Temple's bound for CH⁶⁺ as a diatomic

Nuclei 1,2, of charges 6, 1, are fixed on the z axis at 0 and 1. An electron in ℝ³, at distances r₁, r₂ from them, has H = −½Δ − 6/r₁ − 1/r₂ in atomic units. We enclose its ground energy E from a trial function's mean ⟨H⟩ and variance σ².

Bounds are rounded outwards (lower ones down, upper ones up), and gaps come from the printed numbers. Each basis's ⟨H⟩ and Eckart's numerator are rounded up, and ρ and Eckart's denominator down.

The point group is C∞v, and no two sites are equivalent. The distances, which the sums use unrounded, are
site | to 1 | to 2 | others' charge/distance, summed | ⟨H⟩ in its 1s orbital
1 | 0 | 1 | 1.00 | −19.0
2 | 1 | 0 | 6.00 | −4.88

The ground state has no node, so the group leaves it unchanged, and all trial functions below are invariant too. If ρ is at most the next level of that symmetry, then ⟨(H−E)(H−ρ)⟩ ≥ 0, so E ≥ ⟨H⟩ − σ²/(ρ − ⟨H⟩) once ⟨H⟩ < ρ. Birman–Schwinger with N Sturmian shells on each of the 2 sites and a bounded tail certifies these floors under the first three such levels:
N | lowest | second | third | time
2 | −20.1 | −6.33 | −5.57 | 40 ms
4 | −19.4 | −6.13 | −5.27 | 30 ms
6 | −19.2 | −6.08 | −5.21 | 30 ms
8 | −19.1 | −6.07 | −5.18 | 50 ms
12 | −19.1 | −6.06 | −5.16 | 0.1 s
20 | −19.02 | −6.048 | −5.152 | 0.5 s
So take ρ = −6.05.

As a first trial function u, add up
3e^(−4r₁²) + 10e^(−20r₁²) + 7e^(−120r₁²).
With T = −½Δ and V = T − H, normalized u has ⟨T⟩ = 18.5, ⟨V⟩ = 37.3, ‖Tu‖² = 1253, 2⟨Tu,Vu⟩ = 3183 and ⟨V²⟩ = 2589. So ⟨H⟩ is in [−18.9, −18.8] and σ² = ‖Hu‖² − ⟨H⟩² ≈ 1253 − 3183 + 2589 − 354, from unrounded integrals, is at most 305, which gives E ≥ −18.9 − 305/12.75 ≥ −42.9.

Now give each site Gaussians with exponents 1×2.5ʲ, j = 0–31 for s, 1–10 for p, 1–6 for d and 2–4 for f, and keep their combinations of that symmetry; the interval integrals take 1.5 s. Temple uses the Ritz vector, and Lehmann's bound is Temple's maximized over the basis, which grows in j or in angular momentum, whichever gives the smaller σ². The split is the percentage of σ² within 0.02 of a site, from 0.02 to 0.2, and beyond 0.2 (uncertified).
basis | size | ⟨H⟩ | σ² ≤ | split | Temple | Lehmann | its gap/(−E)
s, j≤3 | 8 | −17.61 | 338 | 42/52/6 | −46.9 | −22.9 | 28%
s, j≤6 | 14 | −18.96 | 225 | 89/11/<1 | −36.4 | −22.5 | 19%
s, j≤10 | 22 | −19.00 | 44.0 | 100/<1/<1 | −22.4 | −20.9 | 10%
s, j≤15 | 32 | −19.000 | 4.62 | 99/<1/1 | −19.36 | −19.33 | 1.7%
s, j≤20 | 42 | −19.0002 | 0.500 | 93/1/6 | −19.039 | −19.038 | 0.20%
s, j≤25 | 52 | −19.00027 | 0.0813 | 58/5/37 | −19.0066 | −19.0063 | 0.032%
s, j≤31 | 64 | −19.00027 | 0.0373 | 8/10/82 | −19.0032 | −19.0029 | 0.014%
sp, j≤31 | 84 | −19.001816 | 0.0102 | 31/8/61 | −19.00261 | −19.00254 | 0.0038%
spd, j≤31 | 96 | −19.001906 | 0.00695 | 45/8/47 | −19.00245 | −19.00242 | 0.0027%
spdf, j≤31 | 102 | −19.001910 | 0.00664 | 47/8/45 | −19.00243 | −19.00241 | 0.0026%
In the last row Temple's bound is 0.00664/13.0 ≈ 0.00051 under ⟨H⟩, and beats the Sturmian floor −19.02.

Raising the top exponent from 9537 to 931323 divides σ² by 9.5 and lifts Temple's bound by 3.0, while the unrounded ⟨H⟩ moves by 0.0002. A missing cusp costs variance in proportion to (charge × ψ)² at the site. The best ψ has |ψ| = 8.3 at {1} and |ψ| = 0.032 at {2}, which, counting every site, predicts shares of 100% and <1%; within 0.02 of the sites, the row s, j≤10 has 100% and <1%. In the row s, j≤3, Lehmann's vector cuts Temple's error, measured from −19.001910, 7.2-fold although only 20% of it is the wanted state; 42% is the last row's second Ritz state, at −6.01.

Leaving out some of the 102 functions moves the two unrounded bounds as follows:
left out | ⟨H⟩ rises by | Lehmann falls by
j>10 | 0.00017 | 0.81
exponents up to 2.5 | 0.059 | 0.025
p | 0.0013 | 0.00029
d | 8.8×10⁻⁵ | 0.00011
f | 4.9×10⁻⁶ | 1.2×10⁻⁵
those on {1} | 10 | 6.0
those on {2} | 4.9×10⁻⁵ | 9.3×10⁻⁵

With ρ = −6.33 from N = 2, Temple's last gap would be 0.00052 in place of 0.00051. Lehmann's method with two levels under ρ = −5.16 gives E ≥ −19.00238. Its floor for the second level of this symmetry is no better than the Sturmian one, which, with the second Ritz value, puts that level in [−6.048, −6.010], which is [12.953, 12.993] above E. By Eckart's inequality, at most (⟨H⟩ − E)/(ρ − E) ≤ 0.00047/12.9 ≤ 3.7×10⁻⁵ of the last Ritz vector's squared norm lies outside the true state. Altogether −19.00238 ≤ E ≤ −19.00191.